Two-electron density-matrix bounds for triplet AgN at 3.4 Å, (6e, 5o)

The bond is stretched from 2.00 to 3.4 Å. H is the Coulomb Hamiltonian of 6 electrons in the 5 natural orbitals of a ³A₂ CASSCF/def2-SVP (core potential on Ag) solution, with 10 inner orbitals (5 a₁, 1 a₂, 2 b₁, 2 b₂) kept full. This finite model is defined by its integrals in double precision, and its lower bounds say nothing about the continuum.

Orbitals (C2v labels; main atomic weights):
1 (a₁): N 2sσ
2 (a₁): σ; N 2p 54%, Ag 5s 46%
3 (b₁), 4 (b₂): N 2pπ
5 (a₁): σ*; Ag 5s 54%, N 2p 46%

The determinant Φ with occupations |22110⟩ and unpaired spins up lies at −200.2677 hartree. E is H's lowest triplet eigenvalue, in millihartree (mEh) from there, and −E will be called the correlation energy. How closely does each positivity condition bound E, and what does it forbid?

Energy bounds are rounded outwards (lower ones down, upper ones up). The gaps and percentages that follow come from the printed numbers, and are rounded up where marked ≤.

⟨H⟩ is linear in the one- and two-electron density matrices (the moments), so its minimum under conditions that every state obeys is a lower bound, here certified in interval arithmetic. The minimizing moments are called the optimum. With annihilators a, occupations n = a†a and their total N, ⟨B†B⟩ ≥ 0 for any linear combination B of monomials aa (D), a†a† (Q) or a†a (G). With S_z = S = 1, the sum rules are ⟨X(N↑ − 4)⟩ = ⟨X(N↓ − 2)⟩ = ⟨XS₊⟩ = 0 for X = 1 or a†a. They fix 6 ↑↑, 8 ↑↓ and 1 ↓↓ electron pairs, and 0, 3 and 3 hole pairs. The 165 distinct moments fill blocks of these sizes.
operators | A₁ | A₂ | B₁ | B₂
D, Q, ΔS_z = 0 | 11 | 2 | 6 | 6
D, Q, ΔS_z = ±1 | 3 | 1 | 3 | 3
G, ΔS_z = 0 | 22 | 4 | 12 | 12
G, ΔS_z = ±1 | 11 | 2 | 6 | 6

H couples Φ by V = 61 mEh to a function with occupations |21111⟩ that lies Δ = 122 above it, so those two alone reach about Δ/2 − √(V² + Δ²/4) = −25. Full CI (12 ³A₂ functions) gives a state Ψ with the leading weights |22110⟩ 0.460, |21111⟩ 0.297, |20112⟩ 0.242 and occupations 2.000, 1.218, 1.000, 1.000, 0.782. With such a weight, Φ may lie well above the Hartree–Fock determinant, which would make relative gaps look smaller. Ψ proves E ≤ −149.5588 and is numerically exact, so a lower bound's gap to that is its own slack.

In the ladder, Pauli caps each spin orbital at one electron. An eigenvalue is the least value of a condition's mean square over B with coefficients of norm 1, and the last column has those below −10⁻⁵ of the next two conditions, at each optimum.
conditions | E ≥ | gap | gap over −E | seconds | eigenvalues
D | −1762 | 1612.4412 | 1078% | 0.02 | Q −1.2, G −2.6
D+Pauli | −973 | 823.4412 | 551% | 0.02 | Q −0.97, G −2.2
DQ | −149.892 | 0.3332 | 0.22% | 0.03 | G −0.0092
DG | −157.31 | 7.7512 | 5.2% | 0.04 | Q −0.031
DQG | −149.5589 | 0.0001 | ≤ 0.000067% | 0.04 | –

D alone lets orbital 1 [N 2sσ] hold 3.00 electrons, and Pauli closes 49% of the D gap.

The D+Pauli optimum violates Q, for example on orbitals 1 [N 2sσ] and 5 [σ*]. For B = a†₁↓a†₅↑, B†B = (1−n₁↓)(1−n₅↑) = 1 − n₁↓ − n₅↑ + n₁↓n₅↑ has the rounded mean 0.000 in Ψ, but −0.510 in that optimum. In all, Q closes 99.96% of the D+Pauli gap. Imposing this inequality alone gives E ≥ −970, or 0.4% of the gain from Q. All of Q on these 2 orbitals gives E ≥ −962, or 1.3% of that gain.

The DQ optimum violates G, for example on orbitals 1 [N 2sσ], 2 [σ] and 5 [σ*]. Take B₁ = a†₅↑a₂↓, B₂ = a†₅↑a₅↓ and B₃ = a†₁↑a₅↓.
rounded mean of | Ψ | DQ
B₁†B₁ = n₂↓(1−n₅↑) = n₂↓ − n₂↓n₅↑ | 0.4602 | 0.4612
B₂†B₂ = (1−n₅↑)n₅↓ = n₅↓ − n₅↑n₅↓ | 0.0743 | 0.0755
B₃†B₃ = (1−n₁↑)n₅↓ = n₅↓ − n₁↑n₅↓ | 0.0001 | 0.0001
B₁†B₂ = (1 − n₅↑)a†₂↓a₅↓ | −0.1849 | −0.1867
B₁†B₃ = a†₂↓a₅↑a†₁↑a₅↓ = −a†₁↑a†₂↓a₅↓a₅↑ | −0.0002 | −0.0015
B₂†B₃ = −n₅↓a†₁↑a₅↑ | 0.0001 | −0.0033
For B = B₁ + 3B₂ + 3B₃, the last column gives ⟨B†B⟩ = 0.4612 + 9×0.0755 + 9×0.0001 − 6×0.1867 − 6×0.0015 − 18×0.0033 = −0.0470, against 0.0210 in Ψ. In all, G closes 99.97% of the DQ gap. Imposing this 3×3 block alone gives E ≥ −149.885, or 2.1% of the gain from G. All of G on these 3 orbitals gives E ≥ −149.5833, or 93% of that gain.

The DG optimum violates Q, for example on orbitals 1 [N 2sσ] and 4 [N 2pπ]. Take B₁ = a†₁↑a†₁↓ and B₂ = a†₄↑a†₄↓.
rounded mean of | Ψ | DG
B₁†B₁ = (1−n₁↑)(1−n₁↓) = 1 − n₁↑ − n₁↓ + n₁↑n₁↓ | 0.000 | 0.007
B₂†B₂ = (1−n₄↑)(1−n₄↓) = 1 − n₄↑ − n₄↓ + n₄↑n₄↓ | 0.000 | 0.000
B₁†B₂ = a₁↓a₁↑a†₄↑a†₄↓ = a†₄↑a†₄↓a₁↓a₁↑ | 0.000 | −0.017
In the last column B₂ has a mean square of about zero, which by Cauchy–Schwarz leaves no room for such a cross term. For B = B₁ + B₂, ⟨B†B⟩ = 0.007 + 0.000 − 2×0.017 = −0.027, against 0.000 in Ψ. In all, Q closes 99.999% of the DG gap. Imposing this 2×2 block alone gives E ≥ −156.18, or 15% of the gain from Q. All of Q on these 2 orbitals gives E ≥ −156.15, or 15% of that gain.

The optima's moments, here and above, are uncertified. In this selection, n with no arrow counts both spins, and S is an orbital's spin.
rounded mean of | Ψ | DQG | DQ
n₁ | 2.000 | 2.000 | 1.999
n₂ | 1.218 | 1.218 | 1.221
n₃, n₄ | 1.000 | 1.000 | 1.000
n₅ | 0.782 | 0.782 | 0.779
a†₅↑a†₅↓a₂↓a₂↑ | −0.334 | −0.334 | −0.333
a†₅↑a†₅↓a₁↓a₁↑ | −0.005 | −0.005 | −0.013
S₃·S₄ | 0.250 | 0.250 | 0.250
S₂·S₃ | −0.074 | −0.074 | −0.073

So −149.5589 ≤ E ≤ −149.5588.